A renormalized lower bound for the spin-1 XYZ chain with single-ion anisotropy and rhombic anisotropy

Each site n ∈ ℤ has a spin Sₙ of length 1 (ħ = 1), and

H = Σₙ [−SˣₙSˣₙ₊₁ − 0.25 [SʸₙSʸₙ₊₁ + (Sᶻₙ)²] − 0.8 SᶻₙSᶻₙ₊₁ − 0.1 [(Sˣₙ)² − (Sʸₙ)²]].

Bound the ground-state energy per site, e, by consistent marginals that a matrix-product tensor compresses.

Bounds are rounded outwards (lower ones down, upper ones up). Gaps come from the printed numbers.

Take the matrix-product state with A(+) = [[−6, 3], [3, −3]], A(0) = [[7, 0], [0, 1]] and A(−) = [[−6, −3], [−3, −3]]. On the entries 11, 12, 22 of a symmetric M, its transfer map M → ΣAMAᵀ is [[121, 0, 18], [0, 61, 0], [18, 0, 19]], with leading eigenvalue 70 + 15√13 ≈ 124.08. Contracting with the fixed point [[0.854, 0], [0, 0.146]] (shown rounded) on both sides gives ⟨SˣₙSˣₙ₊₁⟩ = 0.89057, ⟨SʸₙSʸₙ₊₁⟩ = −0.10592, ⟨SᶻₙSᶻₙ₊₁⟩ = 0.19276, ⟨(Sᶻₙ)²⟩ = 0.61613 and ⟨(Sˣₙ)² − (Sʸₙ)²⟩ = 0.51957, so e ≤ −1.2242. Bond dimension χ = 32 gives e ≤ −1.227101. The best product state found has −1.182656, which puts the correlation energy at about 0.044445. Gaps to −1.227101, in brackets below, are fractions of that.

Minimizing the energy over density matrices of a window whose left and right marginals agree gives e ≥ −1.391 on 2 sites (369%), −1.280 on 3 (119%), −1.250 on 4 (52%) and −1.2371 on 5 (22%), the last in 2 s.

Beyond four sites, keep only ω = (1⊗W⊗1)ρ(1⊗W⊗1)ᵀ, of side 9χ², where W sends the inner spins to the product of their matrices: ++ → [[45, −27], [−27, 18]], +0 → [[−42, 3], [21, −3]], +− → [[27, 9], [−9, 0]], 0+ → [[−42, 21], [3, −3]], 00 → [[49, 0], [0, 1]], 0− → [[−42, −21], [−3, −3]], −+ → [[27, −9], [9, 0]], −0 → [[−42, −3], [−21, −3]], −− → [[45, 27], [27, 18]], and so on. If R and L multiply in one more spin's matrix on the right and on the left, the next length's ω′ ⪰ 0 has tr_right ω′ = (1⊗R)ω(1⊗R)ᵀ and tr_left ω′ = (L⊗1)ω(L⊗1)ᵀ. The state is also averaged over the rotation by π about z and the rotation by π about x, which the four-site ρ must respect. The true state meets all these conditions whatever the tensor, so each entry below is a lower bound on e. A column ends when it stalls, closes the gap or grows costly.

sites | side of ρ | the tensor above | a χ = 3 tensor with energy −1.22699
6 | 729 | −1.2322 (11%), 0.3 s | −1.2319 (11%), 2 s
8 | 6561 | −1.2293 (4.9%), 0.4 s | −1.2284 (2.9%), 4 s
12 | 3¹² | −1.2284 (2.9%), 0.8 s | −1.22728 (0.40%), 9 s
16 | 3¹⁶ | −1.2283 (2.7%), 0.8 s | −1.22721 (0.25%), 17 s
24 | 3²⁴ | −1.2283 (2.7%), 1 s | −1.227202 (0.23%), 27 s

Compression leaves a gap of 0.000101 at best in this table, 99 times smaller than the 0.009999 of five full sites. A random χ = 2 tensor gives −1.2329 (13%) on 12 sites. Altogether −1.227202 ≤ e ≤ −1.227101. The lower bound comes from the table's entry for 24 sites and χ = 3, and the upper from the state with χ = 32, by separate certificates that are not printed.

uncertified mean | optimum on 24 sites, χ = 3 | a trial state of large χ
SˣₙSˣₙ₊₁ | 0.8978 | 0.8994
SʸₙSʸₙ₊₁ | −0.1086 | −0.1080
SᶻₙSᶻₙ₊₁ | 0.1904 | 0.1884
(Sᶻₙ)² | 0.6101 | 0.6092
(Sˣₙ)² − (Sʸₙ)² | 0.5166 | 0.5173